A wire network of five cells at flux 1/5 per square

· · 1 1 ·
2 · 1 · ·
3 4 5 5 5
· · 5 · ·

Equal digits mark the unit squares of one cell, and thin wires follow the cells' outlines. With f = 1/5 flux quanta per square, bound the lowest eigenvalue λ of (−i d/ds − a)², where a is the vector potential along a wire and junctions are Kirchhoff. In a superconductor, λ sets the Little–Parks shift of Tc.

Bounds are rounded outwards (lower ones down, upper ones up). Percentages come from the printed bounds.

From the picture's lower left corner, the junctions are at A(0, 2), B(1, 2), C(2, 2), D(3, 2), E(1, 1), F(2, 1). A ring of length P whose flux is δ from an integer costs at least (2πδ/P)². Share out each wire's kinetic energy among rings:

cells enclosed | wires | P | flux | level | share | share×level ≥
1 | CD CD′ | 8 | 3/5 | π²/100 | 1/2 | 0.0493
2 | AB AB′ | 4 | 1/5 | π²/100 | 1/2 | 0.0493
3 | AB AE BE | 4 | 1/5 | π²/100 | 1/2 | 0.0493
4 | BC BE CF EF | 4 | 1/5 | π²/100 | 1/2 | 0.0493
1, 5 | CD′ CF DF | 16 | 7/5 | π²/400 | 1/2 | 0.0123
2, 3, 4, 5 | AB′ AE BC CD DF EF | 16 | 7/5 | π²/400 | 1/2 | 0.0123

No wire's shares may exceed 1 in all, and each wire collects share×level from every ring through it. The phase θ is for later.

wire | cells beside it | ℓ | θ = 2πf∫x dy | share used | cost per probability
AB | 2, 3 | 1 | 0 | 1 | 0.0493 + 0.0493 = 0.0986
AB′ | 2 | 3 | −2π/5 | 1 | 0.0493 + 0.0123 = 0.0616
AE | 3 | 2 | 0 | 1 | 0.0493 + 0.0123 = 0.0616
BC | 4 | 1 | 0 | 1 | 0.0493 + 0.0123 = 0.0616
BE | 3, 4 | 1 | −2π/5 | 1 | 0.0493 + 0.0493 = 0.0986
CD | 1, 5 | 1 | 0 | 1 | 0.0493 + 0.0123 = 0.0616
CD′ | 1 | 7 | −6π/5 | 1 | 0.0493 + 0.0123 = 0.0616
CF | 4, 5 | 1 | −4π/5 | 1 | 0.0493 + 0.0123 = 0.0616
DF | 5 | 8 | −12π/5 | 1 | 0.0123 + 0.0123 = 0.0246
EF | 4 | 1 | 0 | 1 | 0.0493 + 0.0123 = 0.0616

The cheapest wire bounds the whole, so λ ≥ 0.0246, set by DF. From above, London's trial state has constant modulus. If its phase winds (1, 0, 0, 0, 1) times around the cells, its loop currents 2πj obey Kirchhoff's equations, with lengths as resistances and winding − flux as the source:

8j₁ − j₅ = 1 − 3/5
4j₂ − j₃ = −1/5
−j₂ + 4j₃ − j₄ = −1/5
−j₃ + 4j₄ − j₅ = −1/5
−j₁ − j₄ + 10j₅ = 1 − 4/5

Thus j ≈ (0.05232, −0.07110, −0.08439, −0.06645, 0.01859), and Σj×(right side) ≈ 0.06903. Times 4π², over the total length 26, this gives λ ≤ 0.1049. The windings (0, 0, 0, 0, 1) give the next-lowest value, 0.1382.

Solving on each wire gives an exact count. The levels below k² number Σ⌊kℓ/π⌋ plus the negative pivots of the Hermitian matrix with diagonal Σ cot kℓ and off-diagonals −Σexp(iθ)/sin kℓ.

Here every kℓ is below π, so only the pivots count.

k | pivots, A to F | count
0.2676 | 6.30, 8.81, 9.01, 1.70, 5.99, 0.0018 | 0
0.2677 | 6.30, 8.81, 9.00, 1.69, 5.99, −0.0061 | 1

The count gives 0.071609 ≤ λ ≤ 0.071664. The rings reach 34% of that upper bound, and London's exceeds it by 46%.

The three methods at this and other fields:

flux f | rings' bound, best shares | λ | London's bound | windings
1/12 | 0.0263 | 0.0468 to 0.0469 | 0.0485 | (0, 0, 0, 0, 0)
1/6 | 0.0396 | 0.0784 to 0.0785 | 0.103 | (0, 0, 0, 0, 1)
1/5 | 0.0246 | 0.071609 to 0.071664 | 0.105 | (1, 0, 0, 0, 1)
1/4 | 0.0305 | 0.0559 to 0.0560 | 0.121 | (1, 0, 0, 0, 1)
1/3 | 0.0122 | 0.0644 to 0.0645 | 0.216 | (1, 0, 1, 0, 1)
5/12 | 0.0277 | 0.0744 to 0.0745 | 0.213 | (1, 0, 1, 0, 2)
1/2 | 0.0593 | 0.0788 to 0.0789 | 0.265 | (2, 0, 1, 0, 2)